Temple's inequality for a well between two plateaus

(a) A particle on the line has H = −d²/dx² + V with V = 4 tanh⁴x + (1/4) tanh³x + 8 tanh²x (ħ²/2m = 1). E₀ is its lowest energy. Enclose E₀ from the mean and variance of H in simple states, with a proved bound on the next level.
(b) As in (a), with V = 4 tanh⁴x + 9 tanh³x + 8 tanh²x.

Bounds are rounded outwards (lower ones down, upper ones up), and energy variances are rounded up. Gaps and percentages come from the rounded numbers as printed.

(a) Put t = tanh x ∈ (−1, 1), so that t′ = 1 − t² and V = 4t⁴ + t³/4 + 8t², which tends to 47/4 on the left and 49/4 on the right.

Let E₁ be the bottom of the rest of the spectrum. The Rosen–Morse potential V₀ = 12t² has levels eₙ = 12 − (3 − n)² while 3 − n > 0, and a continuum from 12. Since
  V − V₀ + 7/6 = 4t⁴ + t³/4 − 4t² + 7/6 = 4(t² + t/32 − 1/2)² + (t + 1)(33/256 − t/256) + 29/768 ≥ 0
min–max gives E₁ ≥ 8 − 7/6 = 41/6.

If E₁ ≥ ρ, then (H − E₀)(H − ρ) ≥ 0, so a state of mean energy η < ρ and variance σ² gives Temple's bounds η − σ²/(ρ − η) ≤ E₀ ≤ η. Take ρ = 41/6.

For ψ = φ = (sech x)^(11/4), (H − 11/4)ψ = (4t⁴ + t³/4 − 37t²/16)φ. Averaging over the normalized φ², (n + 11/2)⟨tⁿ⁺¹⟩ = n⟨tⁿ⁻¹⟩, so ⟨t²⟩ = 2/13, ⟨t³⟩ = 0, ⟨t⁴⟩ = 12/221, ⟨t⁵⟩ = 0, ⟨t⁶⟩ = 40/1547, ⟨t⁷⟩ = 0 and ⟨t⁸⟩ = 16/1105. Then
  (ψ, (H − 11/4)ψ) = ⟨4t⁴ + t³/4 − 37t²/16⟩ = 48/221 − 37/104 = −245/1768
  ‖(H − 11/4)ψ‖² = ⟨16t⁸ + 2t⁷ − 295t⁶/16 − 37t⁵/32 + 1369t⁴/256⟩ = 256/1105 − 1475/3094 + 4107/14144 = 22433/495040
so η = 11/4 − 245/1768 = 4617/1768 and σ² = 22433/495040 − (245/1768)² < 0.0262. Thus E₀ ≥ 4617/1768 − 0.0262/(41/6 − 4617/1768) > 2.6052.

So 2.6052 ≤ E₀ ≤ 2.6115, a gap of 0.24% of the zero-point energy. Numerically (uncertified) E₀ ≈ 2.60963. On the same scale the lower bound misses it by 0.17%, and the upper by 0.072%. By Eckart's inequality this state has a squared overlap of at least (ρ − η)/(ρ − E₀) ≥ (22393/5304)/(41/6 − 2.6052) ≥ 0.9985 with the true one.

(b) Put t = tanh x ∈ (−1, 1), so that t′ = 1 − t² and V = 4t⁴ + 9t³ + 8t², which tends to 3 on the left and 21 on the right.

The Rosen–Morse potential V₀ = 6t² + 2t has levels eₙ = 6 − (2 − n)² − 1/(2 − n)² while 2 − n > 1, and a continuum from 4. Since
  V − V₀ + 1 = 4t⁴ + 9t³ + 2t² − 2t + 1 = (t + 1)[(t − 1/4)²(4t + 7) + (t/4 + 9/16)] ≥ 0
min–max gives E₁ ≥ 4 − 1 = 3.

Take ρ = 3.

For ψ = φ = e^(−x) sech²x, (H − 1)ψ = (4t⁴ + 9t³ + 2t² − 4t)φ. Averaging over the normalized φ², (n + 4)⟨tⁿ⁺¹⟩ = n⟨tⁿ⁻¹⟩ − 2⟨tⁿ⟩, so ⟨t⟩ = −1/2, ⟨t²⟩ = 2/5, ⟨t³⟩ = −3/10, ⟨t⁴⟩ = 9/35, ⟨t⁵⟩ = −3/14, ⟨t⁶⟩ = 4/21, ⟨t⁷⟩ = −1/6 and ⟨t⁸⟩ = 5/33. Then
  (ψ, (H − 1)ψ) = ⟨4t⁴ + 9t³ + 2t² − 4t⟩ = 36/35 − 27/10 + 4/5 + 2 = 79/70
  ‖(H − 1)ψ‖² = ⟨16t⁸ + 72t⁷ + 97t⁶ + 4t⁵ − 68t⁴ − 16t³ + 16t²⟩ = 80/33 − 12 + 388/21 − 6/7 − 612/35 + 24/5 + 32/5 = 58/33
so η = 1 + 79/70 = 149/70 and σ² = 58/33 − (79/70)² < 0.484. Thus E₀ ≥ 149/70 − 0.484/(3 − 149/70) = 33587/21350 > 1.573.

For ψ = (1 + t/3)φ with φ = e^(−x) sech²x, (H − 2)ψ = (4t⁵/3 + 7t⁴ + 23t³/3 − 7t/3 − 1/3)φ. With ⟨t⁹⟩ = −3/22 and ⟨t¹⁰⟩ = 18/143 as well,
  ‖ψ‖² = ⟨t²/9 + 2t/3 + 1⟩ = 2/45 − 1/3 + 1 = 32/45
  (ψ, (H − 2)ψ) = ⟨4t⁶/9 + 11t⁵/3 + 86t⁴/9 + 23t³/3 − 7t²/9 − 22t/9 − 1/3⟩ = 16/189 − 11/14 + 86/35 − 23/10 − 14/45 + 11/9 − 1/3 = 32/945
  ‖(H − 2)ψ‖² = ⟨16t¹⁰/9 + 56t⁹/3 + 625t⁸/9 + 322t⁷/3 + 473t⁶/9 − 302t⁵/9 − 364t⁴/9 − 46t³/9 + 49t²/9 + 14t/9 + 1/9⟩ = 32/143 − 28/11 + 3125/297 − 161/9 + 1892/189 + 151/21 − 52/5 + 23/15 + 98/45 − 7/9 + 1/9 = 7064/45045
so η = 2 + (32/945)/(32/45) = 43/21 and σ² = (7064/45045)/(32/45) − (1/21)² < 0.219. Thus E₀ ≥ 43/21 − 0.219/(3 − 43/21) > 1.817.

So 1.817 ≤ E₀ ≤ 2.048, a gap of 24% of the binding energy (0.968 below the continuum at 3). Numerically (uncertified) E₀ ≈ 2.0318. On the same scale the lower bounds 1.573 and 1.817 miss it by 47% and 22%, and the upper bounds 2.129 and 2.048 by 10% and 1.7%. By Eckart's inequality the last state has a squared overlap of at least (ρ − η)/(ρ − E₀) ≥ (20/21)/(3 − 1.817) ≥ 0.8 with the true one.